The vertical singlet–triplet gap of SeS, by partitioning

SeS has a bond of 2.05 Å, with z pointing from Se to S. Ĥ is the Coulomb Hamiltonian of 12 electrons (38 more are frozen) in 8 orbitals: 10σ² 11σ² 12σ² 5π⁴ 6π² of Hartree–Fock (ROHF) in cc-pVTZ, and the virtual combination closest to the STO-3G space. Its rounded integrals define a finite-basis problem, not the continuum one. Energies are in mEh, with totals counted from E(ROHF) = −2797.430 Eh. The spin-averaged Fock levels are 10σ −1027 (53% on S), 11σ −785 (53% on Se), 12σ −486, 5π −441 (54% on S), 6π −184 (55% on Se) and 13σ 258 (51% on S). Percentages are uncertified weights of orbitals on atoms and, below, of vectors in excitations i → a of the ROHF determinant (only the largest are listed). The active orbitals are then relaxed to minimize the mean energy of the two states below (CASSCF), and keep their names.

Bound G = E(triplet) − E(singlet) between the lowest states of each spin in these orbitals (labels in C₂v), from growing sets of perturbatively selected configurations. Bounds are rounded outwards. Widths are taken from the printed bounds; other table entries, intermediate steps and diagnostics use unrounded values.

As an exception, the bounds on G come from the printed bounds on the two energies. The Ritz bound U is rounded up.

Each set starts from the heaviest configuration in its spin's lowest state, as found by an untimed diagonalization. The kept configurations give a Ritz bound U, with residual r. Replacing Ĥ's block among the others by anything smaller gives a lower bound, as a small Schur complement. Two choices are a flat floor q, and a scaled diagonal U + κ(D − U), with D each configuration's mean energy. The best q and κ are found from that whole block, and proved by Cholesky factorizations. For small r, the scaled bound is usually about U − e₂/κ, where e₂ = Σr²/(D − U) is the second-order correction.

The singlet (104 ¹A₁ states) starts from another filling of 6π². Left outside is a state that is 90% other fillings of 6π², too low for a useful κ. With a residual norm of 241.18 and q = −22, the flat bound is 11.42 − √(33.42² + 241.18²) ≈ −232.1.
kept | ms | U | ‖r‖ | q | flat bound | e₂ | κ | scaled bound | state that limits κ
1 | 6 | 44.9 | 241 | −22 | −232.1 | – | – | – | 90% other fillings of 6π²
3 | 9 | 7.5 | 178 | 176 | −139.9 | 37.8 | 0.46 | −95.9 | 72% 5π → 6π
7 | 8 | −11.5 | 129 | 177 | −115.5 | 15.7 | 0.49 | −63.0 | 71% 5π → 6π
15 | 9 | −21.4 | 88.9 | 192 | −72.1 | 6.20 | 0.52 | −36.2 | 67% 5π → 6π
27 | 9 | −25.9 | 49.6 | 332 | −36.4 | 1.55 | 0.67 | −28.4 | 19% 12σ → 13σ
47 | 11 | −27.37 | 11.3 | 332 | −28.06 | 0.0779 | 0.69 | −27.49 | 35% 5π 6π → 13σ²
With 27 kept, the scaled bound is 0.95 under the uncertified −27.453, and the flat one 8.9. Plain U − e₂ is no bound: with 7 kept it gives −27.2, above that −27.453.

The triplet (96 ³A₂ states) starts from ROHF's occupations. Its largest second-order terms are 38.1 (12σ 5π → 6π 13σ), 18.3 (5π² → 6π²) and 9.49 (12σ² → 13σ²). With a residual norm of 215.70 and q = 56, the flat bound is 28.57 − √(27.43² + 215.70²) ≈ −188.9.
kept | ms | U | ‖r‖ | q | flat bound | e₂ | κ | scaled bound | state that limits κ
1 | 8 | 1.2 | 216 | 56 | −188.9 | 76.0 | 0.32 | −132.8 | 95% 5π → 6π
5 | 7 | −25.5 | 152 | 56 | −149.9 | 26.2 | 0.41 | −83.4 | 94% 5π → 6π
8 | 7 | −33.8 | 131 | 56 | −129.4 | 16.1 | 0.43 | −68.6 | 94% 5π → 6π
14 | 8 | −41.1 | 101 | 317 | −69.1 | 7.77 | 0.68 | −52.8 | 64% 12σ → 13σ
25 | 9 | −47.2 | 43.0 | 317 | −53.2 | 1.27 | 0.68 | −49.3 | 64% 12σ → 13σ
43 | 10 | −48.34 | 12.7 | 317 | −48.89 | 0.108 | 0.68 | −48.53 | 64% 12σ → 13σ
With 25 kept, the scaled bound is 0.84 under the uncertified −48.455, and the flat one 4.7. Ignoring the signs outside the kept 25, as Gershgorin's discs do, would cut κ from 0.68 to 0.08.

Factorizations show that no other symmetry of either spin in this space falls below its bound. Row by row, with the better lower bound, G lies in [−177.7, 233.3], [−90.9, 70.4], [−57.1, 29.2], [−31.4, −4.9], [−23.4, −18.8] and [−21.16, −20.85]. The last is [−0.5758, −0.5673] eV, with a width of 1.5% of the uncertified |G| = 21.00 mEh. In this space the triplet is lower, as row 4 is the first to show.

Varying Se–S, with new orbitals and about 45% kept:
Se–S | singlet | energy | triplet | energy | G
1.80 Å | ¹A₁, 96% other fillings of 6π² | [27.007, 27.050] | ³A₂, 97% ROHF's occupations | [2.447, 2.510] | [−24.603, −24.497]
2.05 Å | ¹A₁, 92% other fillings of 6π² | [−27.49, −27.37] | ³A₂, 94% ROHF's occupations | [−48.53, −48.34] | [−21.16, −20.85]
2.40 Å | ¹A₁, 82% other fillings of 6π² | [−10.2, −6.5] | ³A₂, 87% ROHF's occupations | [−22.45, −21.66] | [−15.95, −11.46]
2.80 Å | ¹A₁, 64% other fillings of 6π² | [−36.3, 33.3] | ³A₂, 74% ROHF's occupations | [19.8, 27.2] | [−13.5, 63.5]
3.30 Å | ¹A₂, 31% 5π → 6π | [17.9, 57.6] | ³A₂, 23% ROHF's occupations | [52.2, 56.4] | [−5.4, 38.5]

So G rises at each step up to 2.40 Å.